Seven electrons with spin and two valleys in a two-dimensional parabolic dot

N = 7 electrons with spin and two valleys have H = Σ½(pᵢ² + rᵢ²) + ΣV(rᵢⱼ) on ℝ², in oscillator units, with V = 10/r for each of 21 pair distances r. E is the ground-state energy.

Bounds are rounded outwards (lower ones down, upper ones up), and the constants in the Onsager bound in the safe direction. Gaps come from the printed numbers.

Filling shells gives 4 × 1 + 3 × 2 = 10 for V = 0, of which 9 is internal. Keeping fractions x of the internal kinetic energy and y of the trap leaves 9√(xy).

Tangent: convexity in r² gives 1/r ≥ 3/(2 × 4.15) − r²/(2 × 4.15³). Over 21 pairs that uses 7 × 10/4.15³ = 0.97939 of the trap, so E ≥ 1 + 9√0.02061 + 315/4.15, at least 78.19.

Pairs: give them 0.9 of the kinetic energy and 0.99 of the trap, as 1.8p²/7 + 0.99r²/14 + 10/r each. Its levels are certified to be at least 3.8601 if even and 3.8756 if odd, and the Young diagram [4,3] allows the most even pairs, (21 + 6)/2 = 13.5. So E ≥ 1 + 9√(0.1 × 0.01) + 13.5 × 3.8601 + 7.5 × 3.8756 ≥ 82.46. Giving them everything, as Hall and Post do, yields 82.73, which is better.

Onsager: centre a countercharge 7 on the centre of mass, ρ = 0, with surface density ∝ √(5.55² − ρ²). In the plane its potential is at least 5.25π(1 − ρ²/61.605)/5.55, and its self-energy is 14.7π/5.55. Spreading each electron on a sphere of radius 5.55/√21 costs at most √21/5.55. As field energy is positive, ΣV + 0.964785 × ½Σρᵢ² ≥ 10 × (12.4814 − 5.7799) up to rounding, so E ≥ 1 + 9√0.035215 + 67.0150, at least 69.70.

From above, average the C(8, 3) determinants of least quanta at internal frequency Ω. By relative quanta q, with 1/r in units of √(πΩ/2):
q | pairs | ⟨1/r⟩ | product
0 | 321/28 | 1 | 11.464
1 | 60/7 | 1/2 | 4.286
2 | 27/28 | 1/2 | 0.482
The sum is 16.232, so the energy is 1 + 4.5(Ω + 1/Ω) + 203.438√Ω, and Ω = 0.12 gives E ≤ 109.52.

Relative to the shift 109.52 − 10, the gaps are 31% for the tangent, 27% for pairs and 40% for Onsager, so 82.73 ≤ E ≤ 109.52.

For other N:
N | free | tangent point | tangent bound | radius | Onsager | Ω | upper
3 | 3 | 3.15 | 15.68 | 4.3 | 10.32 | 0.14 | 22.36
6 | 8 | 3.95 | 59.10 | 5.3 | 50.56 | 0.13 | 83.34
8 | 12 | 4.35 | 99.39 | 5.8 | 91.44 | 0.12 | 138.52
14 | 26 | 5.25 | 265.50 | 6.95 | 272.43 | 0.1 | 367.67